Temple's bound with a proved gap for a 16-site piece of the square lattice in the Hubbard model

The sites, with one orbital each, lie on a square grid:

 1   2   3
 4   5   6   7   8   9
            10  11  12  13
            14  15  16

The 21 nearest-neighbour bonds are 1–2–3, 4–5–6–7–8–9, 10–11–12–13, 14–15–16, 1–4, 2–5, 3–6, 7–10, 8–11, 9–12, 10–14, 11–15 and 12–16. The Hamiltonian is H = −t Σ hᵢⱼ + U Σ nᵢ↑nᵢ↓, where hᵢⱼ = Σσ (c†ᵢσ cⱼσ + h.c.) hops along a bond. Here t = 1 and U = 6, so energies are in units of t.

With four electrons and total spin 0, this finite lattice model has 5,440 multiplets, with energies E₀ ≤ E₁ ≤ …. We bound E₀ from both sides, using only products of the Hamiltonian with vectors.

Bounds are rounded outwards: lower ones (including Temple's ρ) down, and upper ones (the mean energies) up. Differences and percentages come from the printed numbers.

Temple's inequality says that a state with mean energy m and variance σ² gives E₀ ≥ m − σ²/(ρ − m), provided that m < ρ ≤ E₁. It follows from ⟨(H − E₀)(H − ρ)⟩ ≥ 0. A Ritz value for E₁ is an upper bound, so it can't serve as ρ. But the repulsion is positive, so no level Eⱼ falls as U grows, and at U = 0 all are known. The one-electron levels are ±2.9160, ±2.4654, ±1.6780, ±1.4745, ±1, ±0.5055, ±0.4161 and 0 (twice). Listing their occupations from the lowest up, the free singlets begin:

level | occupations | energy
E₀ | 22 | −10.7628
E₁ | 211 | −9.9754
E₂ | 2101 | −9.7719
E₃ | 121 | −9.5248
E₄ | 1201 | −9.3213
E₅ | 21001 | −9.2974

The free E₁ gives ρ = −9.976, but at U = 6 the best trial state has m = −9.8702018, which is above it. So start from E₃ ≥ −9.525 and raise U in steps, with the start and the steps planned from the numerical low spectrum up to the final U. Eⱼ ≥ x means that at most j levels lie below x, so finding i of them in a window under x leaves at most j − i below the window, there and at all larger U. Residuals verify each value to 10⁻⁴ (0.03 s in all, without the planning).

U | known | eigenvalues found below that | conclusion
1.15 | E₃ ≥ −9.525 | −9.5327 | E₂ ≥ −9.533
2.1 | E₂ ≥ −9.533 | −9.5433 | E₁ ≥ −9.544

So ρ = −9.544 is valid at U = 6, whereas such a chain from E₂ is estimated to end near −9.79. The trial states are Lanczos vectors grown from the free ground singlet, which has Σ⟨nᵢ↑nᵢ↓⟩ = 0.0102 + 0.0465 + 0.0153 + 0.0109 + 0.0538 + 0.0304 + 0.0103 + 0.0139 + 0.0042 + 0.0128 + 0.0557 + 0.0252 + 0.0004 + 0.0029 + 0.0134 + 0.0046 = 0.3105, and so m ≈ −10.7628 + 6×0.3105. The tridiagonal matrix begins with −8.90, 1.49, 5.70, 4.65, 2.63 on its diagonal and 3.05, 4.03, 8.57, 4.95 beside it. Lehmann's bound is Temple's for the vector of the same Krylov space that makes it highest. Widths are shares of the 0.970 that m gains in all.

Lanczos steps | m ≥ E₀ | σ² | ρ − m | Temple | width | Lehmann | width
0 | −8.900 | 9.31 | −0.644 | no bound | – | no bound | –
1 | −9.729 | 1.12 | 0.185 | −15.8 | 626% | −15.4 | 585%
2 | −9.8082 | 0.402 | 0.2642 | −11.33 | 157% | −10.93 | 116%
3 | −9.850 | 0.110 | 0.306 | −10.21 | 37% | −10.12 | 28%
4 | −9.861 | 0.0501 | 0.317 | −10.02 | 16% | −9.958 | 10%
6 | −9.8688 | 0.00483 | 0.3248 | −9.884 | 1.6% | −9.8785 | 1.0%
8 | −9.8697 | 0.00124 | 0.3257 | −9.8736 | 0.40% | −9.8717 | 0.21%
10 | −9.87004 | 0.000536 | 0.32604 | −9.8717 | 0.17% | −9.87065 | 0.063%
12 | −9.87015 | 0.000187 | 0.32615 | −9.87073 | 0.060% | −9.87036 | 0.022%
15 | −9.8701977 | 0.0000264 | 0.3261977 | −9.870279 | 0.0084% | −9.870232 | 0.0035%
20 | −9.8702018 | 0.00000056 | 0.3262018 | −9.870204 | 0.00023% | −9.870203 | 0.00012%

Taking E₀ ≈ −9.8702018, after three steps the upper bound is off by 0.020 and Temple's by 0.34. The inequality allows the admixed states to sit at ρ, 0.326 above E₀, while their typical excitation energy σ²/(m − E₀) is 0.110/0.020 ≈ 5.5. The numerical E₁ ≈ −9.195 in place of ρ would narrow Temple's last bracket by a factor of 2.07. Temple's last bound is −9.870204, and Lehmann's best gives −9.870203 ≤ E₀ ≤ −9.8702018. This singlet is nondegenerate, with the next at least 0.3262018 higher.